Cutting an acyclic C₁₄H₁₆ non-Kekulé diradical into fragments: lower bounds in the Hubbard model

The molecule is C₁₄H₁₆, with the SMILES [CH2]C(=C)C=CC=CC=C(C=C)C([CH2])=C. Its 14 carbons, numbered in that order, have one π orbital each, and the 13 bonds are 1–2–3, 4–5–…–11, 12–13, 2–4, 9–12 and 12–14. The Hamiltonian is H = −t Σ hᵢⱼ + U Σ nᵢ↑nᵢ↓, where hᵢⱼ = Σσ (c†ᵢσ cⱼσ + h.c.) hops along a bond. Here t = 1 and U = 4, so energies are in units of t.

We bound E₀, the lowest energy of this finite lattice model with 14 π electrons, using interacting pieces of at most six atoms.

Bounds are rounded outwards (lower ones down, upper ones up). Gaps and percentages come from the printed numbers.

From above, the best determinant found, which breaks spin symmetry with |n↑ − n↓| up to 0.89, gives −6.035 and a matrix-product state of bond dimension 200 gives E₀ ≤ −7.304, with a hopping energy of −12.3. For a lower bound, put xᵢ = nᵢ − 1 and qᵢ = xᵢ²/2. Since Σxᵢ = 0, the on-site terms equal 4Σqᵢ. If H is cut into pieces, E₀ is at least the sum of their lowest eigenvalues, each taken over all electron numbers N and spins S (Anderson's bound).

Start with the stars (an atom and its neighbours). A piece that lies inside a larger one is dropped. Each term is shared equally among those of the nine pieces that contain it. Like pieces share a row.

piece | how many | N, S | energy ≥
−(h₁₂ + h₂₃) − (1/2)h₂₄ + 4(q₁ + q₃) + 2q₂ + (4/3)q₄ | 1 | 4, 1 | −1.61693
−(1/2)(h₂₄ + h₄₅) + 2q₂ + (4/3)(q₄ + q₅) | 1 | 3, 1/2 | −0.74327
−(1/2)(h₄₅ + h₅₆) + (4/3)(q₄ + q₅ + q₆) | 3 | 3, 1/2 | −0.79311
−(1/2)(h₇₈ + h₈₉) + (4/3)(q₇ + q₈) + q₉ | 1 | 3, 1/2 | −0.82469
−(1/2)(h₈₉ + h₉,₁₀ + h₉,₁₂) + (4/3)q₈ + q₉ + 2(q₁₀ + q₁₂) | 1 | 4, 1 | −0.99642
−(1/2)h₉,₁₀ − h₁₀,₁₁ + q₉ + 2q₁₀ + 4q₁₁ | 1 | 3, 1/2 | −1.16186
−(1/2)h₉,₁₂ − (h₁₂,₁₃ + h₁₂,₁₄) + q₉ + 2q₁₂ + 4(q₁₃ + q₁₄) | 1 | 4, 1 | −1.62949

So E₀ ≥ −1.61693 − 0.74327 − 3×0.79311 − 0.82469 − 0.99642 − 1.16186 − 1.62949 = −9.35199. The pieces' ground states disagree: ⟨h₂₄⟩ is 0.65 in {1, 2, 3, 4} but 1.03 in {2, 4, 5} (the symmetry-averaged trial state has 0.70), and ⟨q₉⟩ is 0.040 in {9, 12, 13, 14} but 0.160 in {8, 9, 10, 12} (the trial state has 0.116). Moving a little of a term to the piece where it contributes the higher energy raises the sum.

The next table tunes the shares, then adds a free-electron piece that spans the whole graph (its minimum is −Σ|one-electron levels|), and then lets overlapping pieces trade terms Sᵢ·Sⱼ, xᵢxⱼ and longer hops that cancel in the sum.

pieces | how many | atoms in each | equal | tuned | free piece | trades | gap/hopping energy | seconds
bonds | 13 | 2 | −15.668 | −15.530 | −12.640 | −12.640 | 43% | 1.7
stars | 9 | 3–4 | −9.352 | −8.300 | −8.300 | −8.252 | 7.7% | 3.4
connected triples | 15 | 3 | −10.410 | −9.446 | −9.439 | −9.340 | 17% | 3.9
connected sets of four | 17 | 4 | −10.364 | −8.102 | −8.102 | −7.915 | 5.0% | 8.6
bonds with all their neighbours | 8 | 4–6 | −9.439 | −7.909 | −7.909 | −7.775 | 3.8% | 14

For the bonds with all their neighbours, the three steps remove 72%, 0% and 6% of the equal shares' gap.

Here is a whole certificate on the bonds with all their neighbours, with the shares from the column “tuned” rounded. One piece is left with no terms. A piece's slack is its mean in the trial state less its bound.

piece | copies | N, S | energy ≥ | slack
−(h₁₂ + h₂₃ + h₂₄) − 0.3h₄₅ + 4(q₁ + q₂ + q₃) + 2.85q₄ − 0.3q₅ | 1 | 4, 1 or 6, 1 | −1.902 | 0.072
−0.7h₄₅ − 0.95h₅₆ − 0.3h₆₇ + 1.15q₄ + 4.2q₅ + 2.8q₆ − 0.3q₇ | 1 | 4, 0 | −1.322 | 0.176
−0.05(h₅₆ + h₇₈) − 0.1h₆₇ + 0.1q₅ + 0.4q₆ + 0.3q₇ | 1 | 4, 0 | −0.138 | 0.023
−0.6h₆₇ − 0.9h₇₈ − 0.4h₈₉ + 0.8q₆ + 3.95q₇ + 3.25q₈ − 0.2q₉ | 1 | 4, 0 | −1.275 | 0.193
−0.05(h₇₈ + h₉,₁₀) − 0.1h₈₉ + 0.05q₇ + 0.5q₈ + 0.3q₉ | 1 | 4, 0 | −0.133 | 0.038
−0.25h₈₉ − 0.75h₉,₁₀ − 0.2h₉,₁₂ − h₁₀,₁₁ + 0.25q₈ + 1.9q₉ + 4(q₁₀ + q₁₁) | 1 | 5, 1/2 | −1.365 | 0.072
−0.25h₈₉ − 0.2h₉,₁₀ − 0.8h₉,₁₂ − (h₁₂,₁₃ + h₁₂,₁₄) + 2q₉ + 4(q₁₂ + q₁₃ + q₁₄) | 1 | tie, 5 to 7 electrons | −1.817 | 0.072

So E₀ ≥ −1.902 − 1.322 − 0.138 − 1.275 − 0.133 − 1.365 − 1.817 = −7.952. The slacks add up to 0.646, which is this certificate's gap up to rounding, and 30% of that lies in the piece on {6, 7, 8, 9}. The best entry in the table of all the cuts gives −7.775 ≤ E₀ ≤ −7.304.